Conserved strings in an Ising model with transverse fields on some sites on a graph of five sites and five bonds

Each site has a spin ½ with Pauli matrices X, Y, Z, and a string is a product of these. Find the lowest eigenvalue E₀, and the next, of
  (a) H = 2Z₁Z₂ + Z₂Z₃ − 2Z₂Z₄ + Z₂Z₅ + Z₄Z₅ − 2X₁ − X₃
  (b) H = Z₁Z₂ + Z₂Z₃ + 3Z₂Z₄ + 3Z₂Z₅ + Z₄Z₅ − 2X₄
  (c) H = −3Z₁Z₂ − 3Z₂Z₃ − Z₂Z₄ − Z₂Z₅ + 2Z₄Z₅ − 2X₁ − 4X₄
  (d) H = −Z₁Z₂ − Z₂Z₃ − 4Z₂Z₄ − 4Z₂Z₅ − 4Z₄Z₅ − 2X₁

Lower bounds are rounded down. Percentages come from the rounded numbers as printed.

(a) A sum Σ aP of mutually anticommuting strings squares to Σ a², so it is at least −√(Σ a²). Splitting the terms into such groups,
  −2X₁ + 2Z₁Z₂ ≥ −√(4 + 4) = −2√2
  −X₃ + Z₂Z₃ ≥ −√(1 + 1) = −√2
  −2Z₂Z₄ + Z₂Z₅ + Z₄Z₅ ≥ −4 (term by term)
and E₀ ≥ −4 − 3√2 ≥ −8.2427.

The independent strings q₁ = Z₂Z₄ and q₂ = Z₂Z₅ commute with each other and with every term, so each can be set to ±1. Since Z₂Z₄ = q₁, Z₂Z₅ = q₂, Z₄Z₅ = q₁q₂,
  H = −2q₁ + q₂ + q₁q₂ + 2Z₁Z₂ − 2X₁ + Z₂Z₃ − X₃.
Here Z₁Z₂ and X₁ anticommute, and Z₂Z₃ and X₃ anticommute, while the two groups commute. In a sector both groups and their product are traceless, so each gives a square root with either sign.

Each row is a sector. Its lowest level is the constant, if any, minus the length of each vector of coefficients.
q₁ q₂ | constant | coefficients of Z₁Z₂, X₁ | coefficients of Z₂Z₃, X₃ | lowest level
+ + | 0 | (2, −2) | (1, −1) | −3√2 ≈ −4.243
+ − | −4 | (2, −2) | (1, −1) | −4 − 3√2 ≈ −8.243
− + | 2 | (2, −2) | (1, −1) | 2 − 3√2 ≈ −2.243
− − | 2 | (2, −2) | (1, −1) | 2 − 3√2 ≈ −2.243

Each choice of the q's and of the roots' signs holds two states. So E₀ = −4 − 3√2 ≈ −8.2426, with two states. The next level is −4 − √2, from a positive root in the row (+ −), and the gap is 2√2 ≈ 2.8284. The first bound was already exact.

(b) Grouping the terms,
  −2X₄ + 3Z₂Z₄ ≥ −√(4 + 9) = −√13
  Z₁Z₂ + Z₂Z₃ + 3Z₂Z₅ + Z₄Z₅ ≥ −6 (term by term)
and E₀ ≥ −6 − √13 ≥ −9.6056.

The independent strings q₁ = Z₁Z₂, q₂ = Z₂Z₃ and q₃ = Z₂Z₅ commute with each other and with every term, so each can be set to ±1. Since Z₄Z₅ = q₃·Z₂Z₄, Z₁Z₂ = q₁, Z₂Z₃ = q₂, Z₂Z₅ = q₃,
  H = q₁ + q₂ + 3q₃ + (3 + q₃)Z₂Z₄ − 2X₄.
Here Z₂Z₄ and X₄ anticommute. In a sector their sum is traceless, and gives a square root with either sign.

q₁ q₂ q₃ | constant | coefficients of Z₂Z₄, X₄ | lowest level
+ + + | 5 | (4, −2) | 5 − 2√5 ≈ 0.528
+ + − | −1 | (2, −2) | −1 − 2√2 ≈ −3.828
+ − + | 3 | (4, −2) | 3 − 2√5 ≈ −1.472
+ − − | −3 | (2, −2) | −3 − 2√2 ≈ −5.828
− + + | 3 | (4, −2) | 3 − 2√5 ≈ −1.472
− + − | −3 | (2, −2) | −3 − 2√2 ≈ −5.828
− − + | 1 | (4, −2) | 1 − 2√5 ≈ −3.472
− − − | −5 | (2, −2) | −5 − 2√2 ≈ −7.828

Each choice of the q's and of the roots' signs holds two states. So E₀ = −5 − 2√2 ≈ −7.8284, with two states. The next level is −3 − 2√2, and the gap is 2. The first bound was 23% too low.

(c) Grouping the terms,
  −2X₁ − 3Z₁Z₂ ≥ −√(4 + 9) = −√13
  −4X₄ + 2Z₄Z₅ ≥ −√(16 + 4) = −2√5
  −3Z₂Z₃ − Z₂Z₄ − Z₂Z₅ ≥ −5 (term by term)
and E₀ ≥ −5 − 2√5 − √13 ≥ −13.0777.

The independent strings q₁ = Z₂Z₃ and q₂ = Z₂Z₅ commute with each other and with every term, so each can be set to ±1. Since Z₄Z₅ = q₂·Z₂Z₄, Z₂Z₃ = q₁, Z₂Z₅ = q₂,
  H = −3q₁ − q₂ − 3Z₁Z₂ − 2X₁ + (−1 + 2q₂)Z₂Z₄ − 4X₄.
Here Z₁Z₂ and X₁ anticommute, and Z₂Z₄ and X₄ anticommute, while the two groups commute. In a sector both groups and their product are traceless, so each gives a square root with either sign.

q₁ q₂ | constant | coefficients of Z₁Z₂, X₁ | coefficients of Z₂Z₄, X₄ | lowest level
+ + | −4 | (−3, −2) | (1, −4) | −4 − √13 − √17 ≈ −11.729
+ − | −2 | (−3, −2) | (−3, −4) | −7 − √13 ≈ −10.606
− + | 2 | (−3, −2) | (1, −4) | 2 − √13 − √17 ≈ −5.729
− − | 4 | (−3, −2) | (−3, −4) | −1 − √13 ≈ −4.606

Each choice of the q's and of the roots' signs holds two states. So E₀ = −4 − √13 − √17 ≈ −11.7287, with two states. The next level is −7 − √13, and the gap is −3 + √17 ≈ 1.1231. The first bound was 12% too low.

(d) Grouping the terms,
  −2X₁ − Z₁Z₂ ≥ −√(4 + 1) = −√5
  −Z₂Z₃ − 4Z₂Z₄ − 4Z₂Z₅ − 4Z₄Z₅ ≥ −13 (term by term)
and E₀ ≥ −13 − √5 ≥ −15.2361.

The independent strings q₁ = Z₂Z₃, q₂ = Z₂Z₄ and q₃ = Z₂Z₅ commute with each other and with every term, so each can be set to ±1. Since Z₂Z₃ = q₁, Z₂Z₄ = q₂, Z₂Z₅ = q₃, Z₄Z₅ = q₂q₃,
  H = −q₁ − 4q₂ − 4q₃ − 4q₂q₃ − Z₁Z₂ − 2X₁.
Here Z₁Z₂ and X₁ anticommute. In a sector their sum is traceless, and gives a square root with either sign.

q₁ q₂ q₃ | constant | coefficients of Z₁Z₂, X₁ | lowest level
+ + + | −13 | (−1, −2) | −13 − √5 ≈ −15.236
+ + − | 3 | (−1, −2) | 3 − √5 ≈ 0.764
+ − + | 3 | (−1, −2) | 3 − √5 ≈ 0.764
+ − − | 3 | (−1, −2) | 3 − √5 ≈ 0.764
− + + | −11 | (−1, −2) | −11 − √5 ≈ −13.236
− + − | 5 | (−1, −2) | 5 − √5 ≈ 2.764
− − + | 5 | (−1, −2) | 5 − √5 ≈ 2.764
− − − | 5 | (−1, −2) | 5 − √5 ≈ 2.764

Each choice of the q's and of the roots' signs holds two states. So E₀ = −13 − √5 ≈ −15.2361, with two states. The next level is −11 − √5, and the gap is 2. The first bound was already exact.